Two electrons in a triple well, in one dimension

Two electrons (ħ = m = 1) move in the continuum on the whole line, in the potential v(x) = −4/cosh²((x + 2)/0.75) − 4/cosh²(x/0.75) − 4/cosh²((x − 2)/0.75). They have the softened Coulomb repulsion w(r) = 1/√(r² + 1). E is the lowest singlet, and E′ the lowest triplet.

Bounds, including those on v, orbital energies and Onsager's cost, are rounded outwards (lower ones down, upper ones up). Gaps and the percentage recovered come from the printed numbers.

Cutting the line at ±6 with Neumann conditions can only lower E, and v ≥ −0.001 outside. With one or two electrons out there, their repulsion dropped and the rest bounded as below, the energy is at least −3.001 − 0.001 = −3.002 or −2 × 0.001 = −0.002. So a lower bound for |x| < 6 holds on the whole line, up to −3.002.

Inside the cuts, orbitals 1 to 3 have energies of at least −3.001, −2.695, −2.410. Dropping w gives E ≥ −2 × 3.001 = −6.002.

Onsager: w is positive definite, so the two electrons with countercharges 0.6, 0.8 and 0.6 at −2, 0 and 2 have energy ≥ 0, self-terms included. In place of their repulsion, v gains 0.6w(|x + 2|) + 0.8w(|x|) + 0.6w(|x − 2|), at a cost of ½(2 + 0.6² + 0.8² + 0.6²)w(0) + 0.96w(2) + 0.36w(4) ≤ 2.197. The new levels inside the cuts give E ≥ −2 × 1.803 − 2.197 = −5.803, recovering 35% of w's effect (about 0.575).

A preliminary trial state gives E ≤ −5.42. Bazley's inequality w ≥ P[P(w + c)⁻¹P]⁻¹P − c holds for any projection P and shift c > 0. If P keeps the orbital products with energy under the cutoff −5.42 + c, all others stay at or above −5.42, and a finite matrix gives the bound. For the orbitals (1,1) alone, ⟨w⟩ ≈ 0.662 would become 1/1.707 − 0.02 ≈ 0.566 at c = 0.02. The cutoff −5.4 keeps (1,1), (1,2) and (1,3), where 1/(w + 0.02) ≈ [[1.707, 0, −0.495], [0, 1.670, 0], [−0.495, 0, 1.875]]. From unrounded entries and orbital energies, H becomes [[−5.386, 0, 0.167], [0, −5.116, 0], [0.167, 0, −4.852]], which gives −5.434. The final trial state's main configurations in the first eight orbitals have these uncertified weights.
orbitals | energy | in that matrix's lowest state | in the final trial state
(1,1) | −2 × 3.001 = −6.002 | 0.9236 | 0.8439
(2,2) | −2 × 2.695 = −5.390 | left out | 0.0800
(1,3) | −3.001 − 2.410 = −5.411 | 0.0764 | 0.0748
(3,3) | −2 × 2.410 = −4.820 | left out | 0.0009
all others | – | under 0.0005 | 0.0004

Rayleigh–Ritz with walls at ±6 gives upper bounds, and gaps are relative to w's effect, 0.575.
c | cutoff | Neumann states | lower | upper | gap | time
0.02 | −5.4 | 3 | −5.434 | −5.371 | 11% | 80 ms
2 | −3.42 | 8 | −5.42686 | −5.42607 | 0.14% | 80 ms
5 | −0.42 | 35 | −5.426650 | −5.426594 | 0.0097% | 90 ms
10 | 4.58 | 100 | −5.4266358 | −5.4266308 | 0.00087% | 0.12 s
At the fixed cutoff −0.42, c = 0.25 gives −5.426953, c = 2.5 gives −5.426692, c = 5 gives −5.426650 and c = 5.5 gives only the omitted states' −0.42 − 5.5 = −5.92. Altogether −5.4266358 ≤ E ≤ −5.4266308.

The same method encloses the other state.
state | bound without w (inside the cuts) | main orbitals and weight | lower | upper | minus E
lowest triplet | −5.696 | (1,2), 96% | −5.3237094 | −5.3237065 | [0.1029214, 0.1029293]

Other repulsions give:
w | E | E′ − E
0.1/√(r² + 1) | [−5.93469, −5.93468] | [0.27904, 0.27906]
0.25/√(r² + 1) | [−5.83959, −5.83958] | [0.24204, 0.24206]
0.5/√(r² + 1) | [−5.68993, −5.68992] | [0.18669, 0.18671]
1.5/√(r² + 1) | [−5.20858, −5.20857] | [0.05349, 0.05351]